The 3pπ level of FH⁹⁺ at R = 0.5 bohr

An electron in ℝ³ has H = −½Δ − 9/r_A − 1/r_B in atomic units, with A and B fixed 0.5 apart. In ξ = (r_A+r_B)/0.5 and η = (r_B−r_A)/0.5, 3pπ has axial angular momentum m = 1, one node in ξ and no node in η. We enclose the 3pπ eigenvalue E.

Bounds are rounded outwards (lower ones down, upper ones up). Gaps and percentages come from the printed numbers, unless stated otherwise.

At R = 0 the level is the 3p state of charge 10, at −50/9. At large R, 3pπ becomes A's n = 3 parabolic state with n₁ = 1, n₂ = 0, at −9/2.

With E = −8p², 2r_Ar_B(H−E) splits into
X = −∂(ξ²−1)∂ + 1/(ξ²−1) + p²(ξ²−1) − 5ξ on ξ > 1 and Y = −∂(1−η²)∂ + 1/(1−η²) + p²(1−η²) − 4η on |η| < 1.
Let α be X's second eigenvalue, and β Y's lowest. Both grow with p, and they cancel at the p of 3pπ. So any p and λ with α ≥ λ ≥ −β prove E ≥ −8p², and the reverse inequalities prove the reverse.

For a lower bound take p = 0.817 and λ = −1.75, and put ν = 5/2p = 2500/817 and x = 1.634(ξ−1). Expand in Laguerre functions, f = √x e^(−x/2) Σ cₖLₖ⁽¹⁾(x), whose squared norms go as the binomials C(k+1,1). X is the diagonal 3.268(k+1) − ν(ν−1) − 5, plus D†D with D = x d/dx + x/2 − 1683/817, minus 0.817/(x+3.268). D†D is a sum of squares that link neighbouring k. The last term is −1/4 plus more squares, since f²x/(x+3.268) is the minimum of (f−d)² + xd²/3.268 over a second series d with coefficients dₖ. Dropping the squares that reach k ≥ 3 can only lower X + 1.75. It leaves a diagonal tail ≥ 3.26 and this form, exact in the proof and rounded here:
−6.535c₀² − 6.535c₁² + 0.001576c₂² + (1.560c₀ + 2c₁)² + 2(0.5600c₁ + 3c₂)² + 0.25(c₀ − d₀)² + 0.5(c₁ − d₁)² + 0.75(c₂ − d₂)² + 0.1530(d₀ − d₁)² + 0.4590(d₁ − d₂)².
Gaussian elimination, here and below on the exact form, gives the pivots 0.403 (d₀), −4.01 (c₀), 1.06 (d₁), 0.710 (c₁), 0.922 (d₂), 2.64 (c₂). Each negative one counts an eigenvalue under λ, and with one negative pivot, α ≥ −1.75.

On series Σ (2l+1)uₗPₗ⁽¹⁾(η) of associated Legendre functions, Y − 1.75 has the form Σ C(l+1,2)[(2l+1)(l²+l−5.75)uₗ² + 4(l+2)(uₗ−uₗ₊₁)² + 0.667489(l+2)(l+3)(uₗ−uₗ₊₂)²/(2l+3)]. Dropping the squares that reach l ≥ 5 leaves a tail ≥ 24.25 and this symmetric 4×4 band matrix:
l | diagonal | to l+1 | to l+2 | pivot
1 | 2.352 | −12 | −1.602 | 2.35
2 | 69.47 | −48 | −5.721 | 8.25
3 | 432.1 | −120 | – | 48.4
4 | 1408 | – | – | 882
With no negative pivot, β ≥ 1.75 and E ≥ −8(0.817)² ≥ −5.340.

For an upper bound keep every square, but set the coefficients with k ≥ 3 or l ≥ 5 to zero, which can only raise α and β. At p = 0.812, λ = −1.78 and ν = 625/203, X + 1.78 gives
−6.622c₀² − 6.749c₁² − 0.3789c₂² + (1.579c₀ + 2c₁)² + 2(0.5788c₁ + 3c₂)² + 3(−0.4212c₂)² + 0.25(c₀ − d₀)² + 0.5(c₁ − d₁)² + 0.75(c₂ − d₂)² + 0.1539(d₀ − d₁)² + 0.4618(d₁ − d₂)² + 0.9236d₂²,
with pivots 0.404 (d₀), −4.03 (c₀), 1.06 (d₁), 0.581 (c₁), 1.83 (d₂), −2.15 (c₂), so α < −1.78. Y − 1.78 gives Σ C(l+1,2)[(2l+1)(l²+l−5.78)uₗ² + 4(l+2)(uₗ−uₗ₊₁)² + 0.659344(l+2)(l+3)(uₗ−uₗ₊₂)²/(2l+3)], which is about −2.9 at (u₁, u₂, u₃, u₄) = (27, 5, 1, 0). So β < 1.78 and E < −5.274.

Keeping N Laguerre and L Legendre terms, and tuning p, gives these bounds on E. The spreads are the distances between the two bounds on α, and on β, at the true p.
N | L | α spread | β spread | lower | upper | gap/(−E) | time
0 | 0 | – | – | −11.4 | none | – | 6 ms
3 | 2 | 0.009 | 1 | −6.18 | −5.26 | 17% | 6 ms
3 | 4 | 0.009 | 0.003 | −5.3138 | −5.3063 | 0.14% | 7 ms
4 | 6 | 0.0008 | 5×10⁻⁷ | −5.30984 | −5.30933 | 0.0096% | 9 ms
5 | 6 | 0.0001 | 5×10⁻⁷ | −5.309637 | −5.309567 | 0.0013% | 9 ms
6 | 6 | 2×10⁻⁵ | 5×10⁻⁷ | −5.309610 | −5.309597 | 0.00024% | 10 ms
8 | 6 | 1×10⁻⁶ | 5×10⁻⁷ | −5.30960398 | −5.30960304 | 1.8×10⁻⁵% | 8 ms
10 | 8 | 7×10⁻⁸ | 2×10⁻¹¹ | −5.309603380 | −5.309603333 | 8.9×10⁻⁷% | 10 ms
The first row, with no squares, solves 8p + 2.5/p − 6.25/p² = 7.25. With long cuts but one whole group of squares omitted, the bound is −7.77 without 4(1−η) (46% too low), −7.16 without D†D (35% too low), −5.65 without p²(1−η²) (6.4% too low) and −5.372 without the differences of the dₖ (1.2% too low).

Uncertified, the eigenfunctions of X and Y for 3pπ have ⟨ξ⟩ = 3.011, ⟨ξ²⟩ = 13.00, ⟨η⟩ = 0.353 and ⟨η²⟩ = 0.272. So ⟨1/r_A⟩ = 4(3.011 + 0.353)/(13.00 − 0.272) = 1.06, ⟨1/r_B⟩ = 4(3.011 − 0.353)/(13.00 − 0.272) = 0.835. Their unrounded values give ⟨−½Δ⟩ = 5.04 and, by the virial theorem, dE/dR = 0.55.

Changing the number of η nodes from 0, cuts that reach a gap of 0.01% before rounding give:
level | ξ, η nodes | p | N | L | E
3pπ | 1, 0 | 0.81 | 5 | 5 | [−5.3097, −5.3095]
4dπ | 1, 1 | 0.63 | 5 | 5 | [−3.1356, −3.1353]
5fπ | 1, 2 | 0.50 | 6 | 6 | [−2.0084, −2.0083]
6gπ | 1, 3 | 0.42 | 8 | 7 | [−1.3915, −1.3914]
7hπ | 1, 4 | 0.36 | 11 | 7 | [−1.0214, −1.0213]